Which occupied and virtual blocks of T1 and T2 matter: one N–N π bond and two lone pairs of the molecule N=NCl

The molecule ClHN₂ (SMILES N=NCl, with its heavy atoms numbered from the left). It lies in the xy plane. Bond lengths in Å: N1–N2 1.17. We keep 6 electrons in 8 localized RHF/def2-SVP orbitals, and freeze the other 26. Filled in the mean field: 1 = sp(N1), 2 = πz(N1–N2), 3 = pz(Cl). Empty: 4 = πz*(N1–N2), 5 = outer sp(N1), 6 = outer πz(N1–N2), 7 = outer dz²(Cl), 8 = outer d(Cl). Outer orbitals lie beyond the valence shells.

H = Σ h_pq E_pq + ½ Σ (pq|rs)(E_pq E_rs − δ_qr E_ps), where E_pq = a_p†a_q + b_p†b_q, and a and b annihilate up and down electrons. Our bounds are for this finite model, defined by these rounded integrals, with h_pq = h_qp, (pq|rs) = (qp|rs) = (rs|pq) and all others zero. Repulsion integrals under 15 were replaced by their mean field. All energies are in millihartree.
h11 = −2677, h22 = −2556, h33 = −1855, h44 = −2225, h55 = −1294, h66 = −1299, h77 = −829, h88 = −944, h15 = 345, h23 = −12, h24 = −169, h26 = 305, h28 = 4, h34 = 98, h36 = −34, h38 = 93, h46 = 162, h48 = 69, h57 = −5, h68 = 32
(11|11) = 738, (11|22) = 482, (11|33) = 191, (11|44) = 505, (11|55) = 606, (11|66) = 498, (11|77) = 191, (11|88) = 230, (22|22) = 552, (22|33) = 237, (22|44) = 555, (22|55) = 408, (22|66) = 459, (22|77) = 239, (22|88) = 282, (33|33) = 524, (33|44) = 245, (33|55) = 170, (33|66) = 206, (33|77) = 549, (33|88) = 488, (44|44) = 585, (44|55) = 425, (44|66) = 466, (44|77) = 248, (44|88) = 291, (55|55) = 550, (55|66) = 438, (55|77) = 170, (55|88) = 202, (66|66) = 465, (66|77) = 206, (66|88) = 238, (77|77) = 603, (77|88) = 510, (88|88) = 508
(12|12) = 31, (14|14) = 43, (15|15) = 130, (16|16) = 22, (24|24) = 172, (26|26) = 68, (37|37) = 112, (38|38) = 78, (46|46) = 74, (48|48) = 16, (56|56) = 42, (68|68) = 18, (78|78) = 19
(11|15) = −171, (11|23) = −19, (11|24) = 138, (11|26) = −105, (11|34) = −40, (11|36) = 17, (11|38) = −15, (11|46) = −107, (11|48) = −54, (11|68) = 54, (22|15) = −87, (22|26) = −96, (22|28) = 28, (22|34) = −40, (22|38) = −31, (22|46) = −38, (22|48) = −50, (33|24) = −36, (33|28) = −16, (33|34) = 40, (33|68) = −43, (44|15) = −104, (44|26) = −114, (44|28) = 23, (44|34) = −42, (44|38) = −31, (44|46) = −43, (44|48) = −56, (55|15) = −110, (55|23) = −15, (55|24) = 109, (55|26) = −73, (55|34) = −33, (55|46) = −79, (55|48) = −41, (55|68) = 47, (66|15) = −96, (66|24) = 87, (66|26) = −73, (66|34) = −33, (66|38) = −18, (66|46) = −68, (66|48) = −39, (66|68) = 37, (77|24) = −40, (77|28) = −16, (77|34) = 43, (77|68) = −46, (88|15) = −23, (88|24) = −42, (88|26) = −19, (88|34) = 28, (88|68) = −42
(12|14) = 33, (12|56) = 30, (14|16) = −17, (14|56) = 35, (15|24) = −58, (15|26) = 60, (15|46) = 66, (15|48) = 22, (15|68) = −18, (16|45) = 17, (23|24) = −21, (24|26) = −16, (24|28) = −19, (24|46) = −84, (24|68) = 42, (26|46) = 43, (26|48) = 25, (28|46) = 15, (37|47) = 16, (46|68) = −20

We want the energy E of the lowest singlet to within 0.4, using only some blocks of the three-index conditions. A block takes each factor from one class of the mean field's orbitals: occupied (o), {1,2,3}; virtual (v), {4,5,6,7,8}. The variational 2-RDM (two-electron reduced density matrix) lower bound, or bootstrap, is a semidefinite program. Its unknowns are the one- and two-body moments (expectation values), and it minimizes ⟨H⟩ under conditions that the true state meets. The moments that it finds, the minimizer, need not be those of any state. They can be taken real, and averaged over spin rotations and the changes of orbitals' signs that leave H unchanged. We start with the sum rules ⟨N⟩ = 6, ⟨E_pq N⟩ = 6⟨E_pq⟩ and ⟨S²⟩ = 0, and with ⟨O†O⟩ ≥ 0 for every O that removes two electrons (the P condition), adds two (Q) or moves one (G). At each step we try further conditions, shortlist them, and from that list keep the cheapest that meets the target, or else the cheapest that gains at least half as much as the best. A new block can be a matrix of its own, or share one with other blocks, which adds the entries between them. If it joins the last matrix that we kept, we count only the rise in cost.

For orbital 1, say, α1 = a1†a1, β1 = b1†b1, α1′ = 1 − α1, n1 = E11, m1 = 2 − n1, S1 is its spin, and z1 and d1 project on zero and double occupation. A configuration lists the number of electrons in each orbital. The upper bound comes from a truncated configuration-interaction (CI) trial state, here multireference CISD (up to two electrons moved from 22200000 or 20220000), at −8848.646. Its main configurations, with their weights rounded down, are 22200000 94.7%, 20220000 3.8%, 02202000 0.26%, 22000020 0.25%, 11211000 0.21%, 11201100 0.19%. We build several such states with the help of full CI, which is affordable here, and pick one with a small error. Full CI also guides the search, by showing how much is left to gain. Numbers are computed in floating point unless they are called proved. Proved bounds are rounded outwards. Unproved energies and gains can be off by 1 in their last digit, as we round them so that they add up. Working uses the printed numbers, an expectation value given without working uses the unrounded moments, and a 0 may be a small number rounded.

Step 1. P, Q and G give −8850.877, which leaves a gap of 2.231. We show a few of the moments, rounded, in units of 10⁻⁴. We mostly pick ones that differ a lot from the trial state's, or that a test below depends on.
moment | meaning | trial state | minimizer
m1m2 | holes in sp(N1) times holes in πz(N1–N2) | 51 | 90
m1m3 | holes in sp(N1) times holes in pz(Cl) | 0 | 81
m2m3 | holes in πz(N1–N2) times holes in pz(Cl) | 9 | 70
m2n4 | holes in πz(N1–N2) times electrons in πz*(N1–N2) | 1593 | 1636
E32 | an electron from πz(N1–N2) to pz(Cl) | 50 | 71
E62² | a pair from πz(N1–N2) to outer πz(N1–N2) | −386 | −535
E32m1 | an electron from πz(N1–N2) to pz(Cl), times holes in sp(N1) | 0 | −51
Against the trial state, the minimizer changes the terms of H that move no electrons by +4.59. Among the others, it saves most on moving a pair from πz(N1–N2) to outer πz(N1–N2) (−1.02), then a pair from sp(N1) to outer sp(N1) (−0.85), then two electrons from sp(N1) and πz(N1–N2) to πz*(N1–N2) and outer sp(N1) (−0.65).
With K = n4 + n5 + n6 + n7 + n8 electrons excited, ⟨K(K − 1)⟩/⟨K⟩ would be 1 for double excitations alone. It is 1.02 in the trial state and 1.34 in the minimizer, whose excitations come in larger bunches.

To find the numbered tests, we scan thousands of simple three-index inequalities at the minimizer, and pick a few that it breaks, favouring short ones with a large estimated gain.

Erdahl's T2 condition is ⟨O†O + OO†⟩ ≥ 0 for any sum O of products of a creator followed by two annihilators. The three-body terms cancel.
(1) This tests the amplitude for moving a pair from sp(N1) to πz(N1–N2) with the T2 operators u = a2†a1a5, v = a3†a1a5 and w = b1†b2a5, writing (u,v) for ⟨u†v + vu†⟩.
(u,u) = ⟨α1α2′α5 + α1′α2α5′⟩ = ⟨α1′ − α1′α2′ − α1′α5 + α2′α5⟩ = 77 − 22 − 57 + 12 = 10
(v,v) = ⟨α1α3′α5 + α1′α3α5′⟩ = ⟨α1′ − α1′α3′ − α1′α5 + α3′α5⟩ = 77 − 18 − 57 + 10 = 12
(w,w) = ⟨β1′β2α5 + β1β2′α5′⟩ = ⟨β2′ − β1′β2′ + β1′α5 − β2′α5⟩ = 427 − 22 + 33 − 13 = 425
(u,v) = ⟨a3†a2α1′ − a3†a2α5⟩ = −14 − 0 = −14
(u,w) = ⟨a2†b2†b1a1⟩ = 83
(v,w) = ⟨a3†b2†b1a1⟩ = −6
For O = 6u + 3v − w, (O,O) = 36(10) + 9(12) + 425 + 36(−14) − 12(83) − 6(−6) = −571, which is impossible. The trial state gives 304.

T1 is like T2, but for products of three annihilators.
(2) This tests the amplitude for moving an electron from πz(N1–N2) to pz(Cl) with the T1 operators u = a2a4a6 and v = a3a4a6.
(u,u) = ⟨α2α4α6 + α2′α4′α6′⟩ = ⟨α2′ − α2′α4 − α2′α6 + α4α6⟩ = 427 − 413 − 22 + 4 = −4, which is already impossible
(v,v) = ⟨α3α4α6 + α3′α4′α6′⟩ = ⟨α3′ − α3′α4 − α3′α6 + α4α6⟩ = 52 − 21 − 11 + 4 = 24
(u,v) = ⟨−a3†a2 + a3†a2α4 + a3†a2α6⟩ = −36 + 23 + (−1) = −14
For O = 3u + v, (O,O) = 9(−4) + 24 + 6(−14) = −96, which is impossible. The trial state gives 35.

A condition's cost is its number of Lagrange multipliers: one for an equation or inequality, and r(r + 1)/2 for each spin block with r rows, which makes 6304 for P, Q and G. Its least eigenvalue is that of its matrix at the current minimizer, in the moments' units, with a row for each distinct product of operators. Its gain is the rise in the bound when we add it and solve again.
condition | cost | least eigenvalue | gain
T1 on ooo | 37 | 9472 | 0.000
T1 on oov | 1155 | −10 | 0.076
T1 on ovv | 3315 | −13 | 0.231
T1 on vvv | 875 | 9499 | 0.000
T2 on o†oo | 423 | −11 | 0.047
T2 on o†ov | 5130 | −14 | 0.179
T2 on o†vv | 3315 | 9482 | 0.000
T2 on v†oo | 1155 | 9478 | 0.000
T2 on v†ov | 14175 | −9.3 | 0.172
T2 on v†vv | 9150 | −7.7 | 0.066
We keep T1 on ovv, and the gap falls to 2.000.

Step 2. The unit is now 10⁻⁵.
moment | meaning | trial state | minimizer
z1 | sp(N1) empty | 438 | 526
m1m3 | holes in sp(N1) times holes in pz(Cl) | 0 | 663
m2m3 | holes in πz(N1–N2) times holes in pz(Cl) | 95 | 878
m2n4 | holes in πz(N1–N2) times electrons in πz*(N1–N2) | 15927 | 16286
E62² | a pair from πz(N1–N2) to outer πz(N1–N2) | −3855 | −5478
⟨K(K − 1)⟩/⟨K⟩ is 1.29, against 1.02 in the trial state.

(3) This tests the amplitude for moving an electron from πz*(N1–N2) to outer πz(N1–N2) with the T1 operators u = b1a2a4 and v = b1a2a6.
(u,u) = ⟨β1α2α4 + β1′α2′α4′⟩ = ⟨α4 + β1′α2′ − β1′α4 − α2′α4⟩ = 4293 + 156 − 285 − 4118 = 46
(v,v) = ⟨β1α2α6 + β1′α2′α6′⟩ = ⟨α6 + β1′α2′ − β1′α6 − α2′α6⟩ = 225 + 156 − 109 − 218 = 54
(u,v) = ⟨a6†a4 − a6†a4β1′ − a6†a4α2′⟩ = −65 − (−110) − (−54) = 99
For O = u − v, (O,O) = 46 + 54 − 2(99) = −98, which is impossible. The trial state gives 47.

(4) This tests a diagonal element of T2 on sp(N1) and outer sp(N1), with u = b1†a1a5.
(u,u) = ⟨α1β1′α5 + α1′β1α5′⟩ = ⟨α1′ − α1′β1′ − α1′α5 + β1′α5⟩ = 727 − 526 − 571 + 352 = −18, which is impossible. The trial state gives 0.9.

From here on we list a block on its own only if its least eigenvalue is negative, and among the six lowest for single blocks. We try only a few shared matrices: up to five that add a block to the last matrix that we kept and, from step 3, up to two that pair new blocks of the other type, T1 or T2. Where there are more to choose from, we compare their least eigenvalues, and favour low ones. We solve with 12 conditions, and list 8.
condition | cost | least eigenvalue | gain
T1 on oov | 1155 | −79 | 0.110
T2 on o†oo | 423 | −8.2 | 0.000
T2 on o†ov | 5130 | −33 | 0.036
T2 on v†ov | 14175 | −82 | 0.151
T2 on v†vv | 9150 | −51 | 0.057
T1 on ovv and ooo in one matrix | 667 | −89 | 0.085
T1 on ovv and oov in one matrix | 4980 | −114 | 0.298
T1 on ovv and vvv in one matrix | 4175 | −15 | 0.006
The last addition has raised the gain of T1 on oov from 0.076 to 0.110. We keep T1 on ovv and oov in one matrix, and the gap falls to 1.702.

Step 3.
moment | meaning | trial state | minimizer
d8 | outer d(Cl) doubly occupied | 128 | 152
m1m3 | holes in sp(N1) times holes in pz(Cl) | 0 | 680
m2m3 | holes in πz(N1–N2) times holes in pz(Cl) | 95 | 795
m2n6 | holes in πz(N1–N2) times electrons in outer πz(N1–N2) | 420 | 607
E62² | a pair from πz(N1–N2) to outer πz(N1–N2) | −3855 | −5313
⟨K(K − 1)⟩/⟨K⟩ is 1.28, against 1.02 in the trial state.

(5) This tests the amplitude for moving an electron from πz*(N1–N2) to outer d(Cl) with the T2 operators u = b8†a2a8, v = b8†a4a8 and w = b4†a4a8.
(u,u) = ⟨α2α8β8′ + α2′α8′β8⟩ = ⟨α8 − α2′α8 + α2′β8 − α8β8⟩ = 154 − 129 + 122 − 152 = −5, which is already impossible
(v,v) = ⟨α4α8β8′ + α4′α8′β8⟩ = ⟨β8 + α4α8 − α4β8 − α8β8⟩ = 154 + 66 − 63 − 152 = 5
(w,w) = ⟨α4β4′α8 + α4′β4α8′⟩ = ⟨β4 − α4β4 + α4α8 − β4α8⟩ = 4314 − 4141 + 66 − 63 = 176
(u,v) = ⟨a4†a2α8 − a4†a2β8⟩ = 2 − 2 = 0
(u,w) = ⟨−a4†b8†b4a2⟩ = −26
(v,w) = ⟨b8†b4 − b8†b4α4 − b8†b4α8⟩ = 37 − (−23) − 5 = 55
For O = 3u − 3v + w, (O,O) = 9(−5) + 9(5) + 176 − 18(0) + 6(−26) − 6(55) = −310, which is impossible. The trial state gives 85.

(6) This tests the amplitude for moving a pair from πz(N1–N2) to πz*(N1–N2) with the T1 operators u = a2b2a6, v = a4b4a6 and w = a1b1a4.
(u,u) = ⟨α2β2α6 + α2′β2′α6′⟩ = ⟨α6 + α2′β2′ − α2′α6 − β2′α6⟩ = 3928
(v,v) = ⟨α4β4α6 + α4′β4′α6′⟩ = ⟨1 − α4 − β4 − α6 + α4β4 + α4α6 + β4α6⟩ = 95368
(w,w) = ⟨α1β1α4 + α1′β1′α4′⟩ = ⟨α4 + α1′β1′ − α1′α4 − β1′α4⟩ = 4294
(u,v) = ⟨a4†b4†b2a2⟩ = −19393
(u,w) = 0
(v,w) = ⟨−a6†b4†b1a1⟩ = −1124
For O = 20u + 4v + w, (O,O) = 400(3928) + 16(95368) + 4294 + 160(−19393) + 40(0) + 8(−1124) = −10490, which is impossible. The trial state gives 9632.

We solve with 12 conditions, and list 7.
condition | cost | least eigenvalue | gain
T2 on o†ov | 5130 | −11 | 0.002
T2 on v†ov | 14175 | −47 | 0.058
T2 on v†vv | 9150 | −40 | 0.055
T1 on ovv, oov and ooo in one matrix | 1042 | −78 | 0.103
T1 on ovv, oov and vvv in one matrix | 6125 | −103 | 0.495
T2 on o†vv and v†ov in one matrix | 30990 | −87 | 0.290
T2 on o†ov and v†vv in one matrix | 27780 | −53 | 0.134
We keep T1 on ovv, oov and vvv in one matrix, and the gap falls to 1.207.

Step 4.
moment | meaning | trial state | minimizer
d8 | outer d(Cl) doubly occupied | 128 | 147
m1m3 | holes in sp(N1) times holes in pz(Cl) | 0 | 614
m2m3 | holes in πz(N1–N2) times holes in pz(Cl) | 95 | 796
S2·S8 | spin correlation of πz(N1–N2) and outer d(Cl) | −1 | −19
E51E42 | electrons from sp(N1) to outer sp(N1) and from πz(N1–N2) to πz*(N1–N2) | 9104 | 9539
Against the trial state, the minimizer changes the terms of H that move no electrons by +2.85. Among the others, it saves most on moving two electrons from sp(N1) and πz(N1–N2) to πz*(N1–N2) and outer sp(N1) (−0.50), then a pair from sp(N1) to outer sp(N1) (−0.42), then a pair from pz(Cl) to outer d(Cl) (−0.42).
⟨K(K − 1)⟩/⟨K⟩ is 1.26, against 1.02 in the trial state.

(7) This tests the amplitude for moving an electron from πz(N1–N2) to πz*(N1–N2) with the T2 operators u = b8†a2a8 and v = b8†a4a8.
(u,u) = ⟨α2α8β8′ + α2′α8′β8⟩ = ⟨α8 − α2′α8 + α2′β8 − α8β8⟩ = 150 − 88 + 75 − 147 = −10, which is already impossible
(v,v) = ⟨α4α8β8′ + α4′α8′β8⟩ = ⟨β8 + α4α8 − α4β8 − α8β8⟩ = 150 + 48 − 49 − 147 = 2
(u,v) = ⟨a4†a2α8 − a4†a2β8⟩ = 5 − (−1) = 6
For O = 2u − v, (O,O) = 4(−10) + 2 − 4(6) = −62, which is impossible. The trial state gives 8.5.

We solve with 10 conditions, and list 6.
condition | cost | least eigenvalue | gain
T2 on o†ov | 5130 | −27 | 0.006
T2 on v†ov | 14175 | −24 | 0.042
T2 on v†vv | 9150 | −26 | 0.037
T1 on ovv, oov, vvv and ooo in one matrix | 1372 | −27 | 0.079
T2 on o†vv and v†ov in one matrix | 30990 | −39 | 0.131
T2 on o†oo and o†ov in one matrix | 8388 | −37 | 0.021
We keep T1 on ovv, oov, vvv and ooo in one matrix, and the gap falls to 1.128.

Step 5.
moment | meaning | trial state | minimizer
d8 | outer d(Cl) doubly occupied | 128 | 147
m1m3 | holes in sp(N1) times holes in pz(Cl) | 0 | 484
m2m3 | holes in πz(N1–N2) times holes in pz(Cl) | 95 | 779
S2·S8 | spin correlation of πz(N1–N2) and outer d(Cl) | −1 | −22
E51E42 | electrons from sp(N1) to outer sp(N1) and from πz(N1–N2) to πz*(N1–N2) | 9104 | 9572
⟨K(K − 1)⟩/⟨K⟩ is 1.24, against 1.02 in the trial state.

(8) This tests the amplitude for moving an electron from πz*(N1–N2) to outer d(Cl) with the T2 operators u = b8†a2a8, v = b4†a4a8 and w = b8†a2a4.
(u,u) = ⟨α2α8β8′ + α2′α8′β8⟩ = ⟨α8 − α2′α8 + α2′β8 − α8β8⟩ = 150 − 89 + 74 − 147 = −12, which is already impossible
(v,v) = ⟨α4β4′α8 + α4′β4α8′⟩ = ⟨β4 − α4β4 + α4α8 − β4α8⟩ = 4306 − 4135 + 46 − 46 = 171
(w,w) = ⟨α2α4β8′ + α2′α4′β8⟩ = ⟨α4 − α2′α4 + α2′β8 − α4β8⟩ = 4306 − 4081 + 74 − 46 = 253
(u,v) = ⟨−a4†b8†b4a2⟩ = −23
(u,w) = ⟨a8†a4 − a8†a4α2′ − a8†a4β8⟩ = 37 − (−7) − 4 = 40
(v,w) = ⟨a8†b8†b4a2⟩ = −1
For O = 7u + v − w, (O,O) = 49(−12) + 171 + 253 + 14(−23) − 14(40) − 2(−1) = −1044, which is impossible. The trial state gives 201.

We solve with 8 conditions, and list 5.
condition | cost | least eigenvalue | gain
T2 on o†ov | 5130 | −21 | 0.006
T2 on v†ov | 14175 | −26 | 0.041
T2 on v†vv | 9150 | −28 | 0.036
T2 on o†vv and v†ov in one matrix | 30990 | −39 | 0.115
T2 on v†ov and v†vv in one matrix | 45825 | −34 | 0.106
We keep T2 on o†vv and v†ov in one matrix, and the gap falls to 1.013.

Step 6.
moment | meaning | trial state | minimizer
z3 | pz(Cl) empty | 392 | 420
m2m3 | holes in πz(N1–N2) times holes in pz(Cl) | 95 | 520
m3n4 | holes in pz(Cl) times electrons in πz*(N1–N2) | 163 | 661
S3·S4 | spin correlation of pz(Cl) and πz*(N1–N2) | −29 | −49
E51E42 | electrons from sp(N1) to outer sp(N1) and from πz(N1–N2) to πz*(N1–N2) | 9104 | 9554

(9) This tests the amplitude for moving an electron from πz(N1–N2) to pz(Cl) with the T2 operators u = b3†a3a4, v = b2†a2a3 and w = b2†a3a4.
(u,u) = ⟨α3β3′α4 + α3′β3α4′⟩ = ⟨α3′ − α3′β3′ − α3′α4 + β3′α4⟩ = 463 − 420 − 181 + 149 = 11
(v,v) = ⟨α2β2′α3 + α2′β2α3′⟩ = ⟨β2′ − α2′β2′ + α2′α3′ − β2′α3′⟩ = 4265 − 4017 + 121 − 139 = 230
(w,w) = ⟨β2′α3α4 + β2α3′α4′⟩ = ⟨α3′ − β2′α3′ + β2′α4 − α3′α4⟩ = 463 − 139 + 3975 − 181 = 4118
(u,v) = ⟨a4†b2†b3a2⟩ = 27
(u,w) = ⟨b3†b2α3′ − b3†b2α4⟩ = 1 − 254 = −253
(v,w) = ⟨−a4†a2β2′ + a4†a2α3′⟩ = −22 + 18 = −4
For O = 17u − 2v + w, (O,O) = 289(11) + 4(230) + 4118 − 68(27) + 34(−253) − 4(−4) = −2205, which is impossible. The trial state gives 1901.

We solve with 8 conditions, and list 6.
condition | cost | least eigenvalue | gain
T2 on o†ov | 5130 | −6.5 | 0.006
T2 on v†vv | 9150 | −1.6 | 0.001
T2 on o†vv, v†ov and o†oo in one matrix | 7443 | −62 | 0.108
T2 on o†vv, v†ov and o†ov in one matrix | 30105 | −18 | 0.135
T2 on o†vv, v†ov and v†oo in one matrix | 12855 | −6.4 | 0.032
T2 on o†vv, v†ov and v†vv in one matrix | 42525 | −30 | 0.136
The last addition has cut the gain of T2 on v†vv from 0.036 to 0.001. We keep T2 on o†vv, v†ov and o†oo in one matrix, and the gap falls to 0.905.

Step 7.
moment | meaning | trial state | minimizer
d8 | outer d(Cl) doubly occupied | 128 | 138
m1m3 | holes in sp(N1) times holes in pz(Cl) | 0 | 149
m3n4 | holes in pz(Cl) times electrons in πz*(N1–N2) | 163 | 361
E51E42 | electrons from sp(N1) to outer sp(N1) and from πz(N1–N2) to πz*(N1–N2) | 9104 | 9481
E82E46 | electrons from πz(N1–N2) to outer d(Cl) and from outer πz(N1–N2) to πz*(N1–N2) | −11 | 27
Against the trial state, the minimizer changes the terms of H that move no electrons by +2.33. Among the others, it saves most on moving two electrons from sp(N1) and πz(N1–N2) to πz*(N1–N2) and outer sp(N1) (−0.44), then a pair from sp(N1) to outer sp(N1) (−0.38), then two electrons from sp(N1) and πz(N1–N2) to outer sp(N1) and outer πz(N1–N2) (−0.32).

(10) This tests the amplitude for moving two electrons from πz(N1–N2) and outer πz(N1–N2) to πz*(N1–N2) and outer d(Cl) with the T2 operators u = b8†a4a8, v = b8†a2a6 and w = b4†a4a8.
(u,u) = ⟨α4α8β8′ + α4′α8′β8⟩ = ⟨β8 + α4α8 − α4β8 − α8β8⟩ = 1
(v,v) = ⟨α2α6β8′ + α2′α6′β8⟩ = ⟨α6 − α2′α6 + α2′β8 − α6β8⟩ = 41
(w,w) = ⟨α4β4′α8 + α4′β4α8′⟩ = ⟨β4 − α4β4 + α4α8 − β4α8⟩ = 161
(u,v) = ⟨a4†a8†a6a2⟩ = −11
(u,w) = ⟨b8†b4 − b8†b4α4 − b8†b4α8⟩ = 12
(v,w) = 0
For O = 13u + 3v − w, (O,O) = 169(1) + 9(41) + 161 + 78(−11) − 26(12) − 6(0) = −471, which is impossible. The trial state gives 253.

We solve with 6 conditions, and list 5.
condition | cost | least eigenvalue | gain
T2 on o†ov | 5130 | −1.8 | 0.002
T2 on v†vv | 9150 | −2.0 | 0.001
T2 on o†vv, v†ov, o†oo and o†ov in one matrix | 32940 | −31 | 0.168
T2 on o†vv, v†ov, o†oo and v†oo in one matrix | 14205 | −7.3 | 0.041
T2 on o†vv, v†ov, o†oo and v†vv in one matrix | 46350 | −29 | 0.224
We keep T2 on o†vv, v†ov, o†oo and o†ov in one matrix, and the gap falls to 0.737.

We stop here, at our limit of seven steps.

T2′ extends T2 by letting each of its two squares add its own single annihilators, on any of the same orbitals, to O.
These seven additions cost 87165, and fall short of the target. Leaving out each matrix in turn would lose 0.092 and 0.391. For comparison, P, Q and G would leave 1.128 with all of T1 at a cost of 15792, or 0.274 with all of T2′ at a cost of 164856.

For the conditions that we kept, the Lagrange multipliers write H as a constant plus terms with nonnegative expectation values (a sum-of-squares certificate, too long to print). Rounding them and the trial state, checking in exact arithmetic and rounding the result outwards proves −8849.384 ≤ E ≤ −8848.646.
Evaluating the certificate in the trial state shows where the remaining gap is, rounded so as to add up: 0.126 in P, 0.337 in G, 0.092 in T1 on ovv, oov, vvv and ooo in one matrix and 0.182 in T2 on o†vv, v†ov, o†oo and o†ov in one matrix. The other condition has under 0.001. Full CI gives −8848.892, so 0.246 of the gap is the trial state's own error.